A particle in a floor plan of 14 rectangles

· A · · ·
· B · C ·
D E F G H
I J K L M
N · · · ·

The columns are 1, 1, 2, 2 and 4 wide, and the rows, from the top, 2, 4, 1, 1 and 3 high. Bound the lowest eigenvalue λ of the continuum −∇² in the lettered region, with ψ = 0 on its walls. How much does λ rise when one rectangle is removed?

Bounds, including those on each rise, are rounded outwards (lower ones down, upper ones up). Gaps and rises come from the printed bounds.

Enlarging the region lowers λ, so the enclosing 10×11 box gives λ ≥ π²(1/100 + 1/121) ≥ 0.1802. Rounding it into a disc of the same area 37 also lowers it (Faber–Krahn), so λ ≥ 2.4048²π/37 ≥ 0.4910. Along a wall-to-wall chord of length ℓ, the kinetic energy is at least π²/ℓ² per unit probability. Summed over the axis-parallel chords through a point, 1/ℓ² is 1/100 + 1/64 = 41/1600 in E and J; 1/100 + 1/36 = 17/450 in G and L; 1/100 + 1/25 = 1/20 in D and I; 1/100 + 1/4 = 13/50 in F, H, K and M; 1/36 + 1/4 = 5/18 in C; 1/64 + 1 = 65/64 in A and B; and no less in N. So λ ≥ 41π²/1600 ≥ 0.2529.

The inscribed 10×2 rectangle DEFGHIJKLM gives λ ≤ 13π²/50 ≤ 2.567. A better trial state mixes the normalized ground states of two rectangles, each extended by zero: u₁ on DEFGHIJKLM (10×2, level 2.567) and u₂ on CGL (2×6, level 2.742). Where they overlap, (∫uᵢuⱼ, ∫∇uᵢ·∇uⱼ) is (0.202, 0.0754) for u₁u₂. These are rounded to the safe side, and ψ = 5u₁ + 4u₂ has ∫ψ² ≥ 49.08 and ∫|∇ψ|² ≤ 111.063, so λ ≤ 2.263.

Hersch's method gives each shared edge its own number p, and adds p∫ψ² over that edge to the energy on one side and −p∫ψ² on the other, which changes nothing in total. Each rectangle then separates into intervals with these Robin coefficients at their ends (∞ at walls), and λ is at least the lowest rectangle's level. The table gives each interval's two coefficients and its ground state, with rounded constants and coordinates measured within the rectangle, and adds up the exact levels, each rounded down.

rectangle | x ends: ground state | y ends: ground state | level ≥
A | (∞, ∞): sin(πx) | (−2.8, ∞): sinh(2.80(2−y)) | 9.869 − 7.840 = 2.029
B | (∞, ∞): sin(πx) | (−2.8, 2.8): exp(−2.8y) | 9.869 − 7.840 = 2.029
C | (∞, ∞): sin(πx/2) | (−0.8, ∞): sinh(0.797(4−y)) | 2.467 − 0.636 = 1.831
D | (∞, −1.3): sinh(0.978x) | (0.2, ∞): sin(1.69(1−y)) | −0.956 + 2.851 = 1.895
E | (1.3, −0.2): sin(0.780x + 0.54) | (−0.1, 2.8): sin(1.10(1−y) + 0.38) | 0.607 + 1.220 = 1.827
F | (0.2, −0.9): cosh(0.929x + 0.22) | (0.2, ∞): sin(1.69(1−y)) | −0.863 + 2.851 = 1.988
G | (0.9, 0.9): cos(0.827x − 0.83) | (0.5, 0.8): cos(1.08y − 0.44) | 0.684 + 1.155 = 1.839
H | (−0.9, ∞): sinh(0.899(4−x)) | (0.1, ∞): sin(1.63(1−y)) | −0.808 + 2.663 = 1.855
I | (∞, −0.7): sin(0.921x) | (2.8, −0.2): sin(1.03y + 0.35) | 0.847 + 1.054 = 1.901
J | (0.7, −0.8): cosh(0.826x + 1.2) | (∞, 0.1): sin(1.63y) | −0.682 + 2.663 = 1.981
K | (0.8, −0.5): sinh(0.458x + 0.65) | (∞, −0.2): sin(1.43y) | −0.211 + 2.050 = 1.839
L | (0.5, 0.6): cos(0.679x − 0.63) | (∞, −0.5): sin(1.17y) | 0.461 + 1.358 = 1.819
M | (−0.6, ∞): sinh(0.589(4−x)) | (∞, −0.1): sin(1.50y) | −0.348 + 2.263 = 1.915
N | (∞, ∞): sin(πx) | (∞, −2.8): sinh(2.80y) | 9.869 − 7.840 = 2.029

Hence λ ≥ 1.819, set by L. Subdividing tightens this. Each row below uses the optimal p on its grid for the lower bound, and Rayleigh–Ritz with piecewise biquadratic functions for the upper one. Graded parts grow as 1:3:5:… from both ends.

parts per side | numbers p | functions | lower | upper | gap/upper | time
1 | 17 | 35 | 1.851 | 2.032 | 8.9% | 6 ms
2 equal | 90 | 181 | 1.882 | 2.009 | 6.3% | 20 ms
4 equal | 404 | 809 | 1.928 | 1.995 | 3.4% | 50 ms
8 equal | 1704 | 3409 | 1.958 | 1.990 | 1.6% | 0.2 s
8 graded | 1704 | 3409 | 1.972 | 1.987 | 0.75% | 0.2 s
16 graded | 6992 | 13985 | 1.9817 | 1.9856 | 0.20% | 0.8 s

The certificate's 1.819 closes 89% of the gap between Faber–Krahn's 0.4910 and the upper bound 1.9856.

Removing a rectangle can only raise λ. The same method encloses the new level, here for seven of the rectangles, favouring the well-occupied ones, beside the (uncertified) probability that each held before. Rises are measured from [1.9817, 1.9856].

removed | probability | lower | upper | rise
C | 17% | 2.532 | 2.534 | 27% to 28%
D | <0.1% | 1.982 | 1.990 | at most 0.42%
E, which cuts off AB | 0.4% | 1.993 | 2.000 | 0.37% to 0.93%
F | 6.0% | 2.281 | 2.288 | 14% to 16%
G, which cuts off C | 42% | 2.832 | 2.838 | 42% to 44%
K | 5.0% | 2.214 | 2.223 | 11% to 13%
L | 18% | 2.800 | 2.805 | 41% to 42%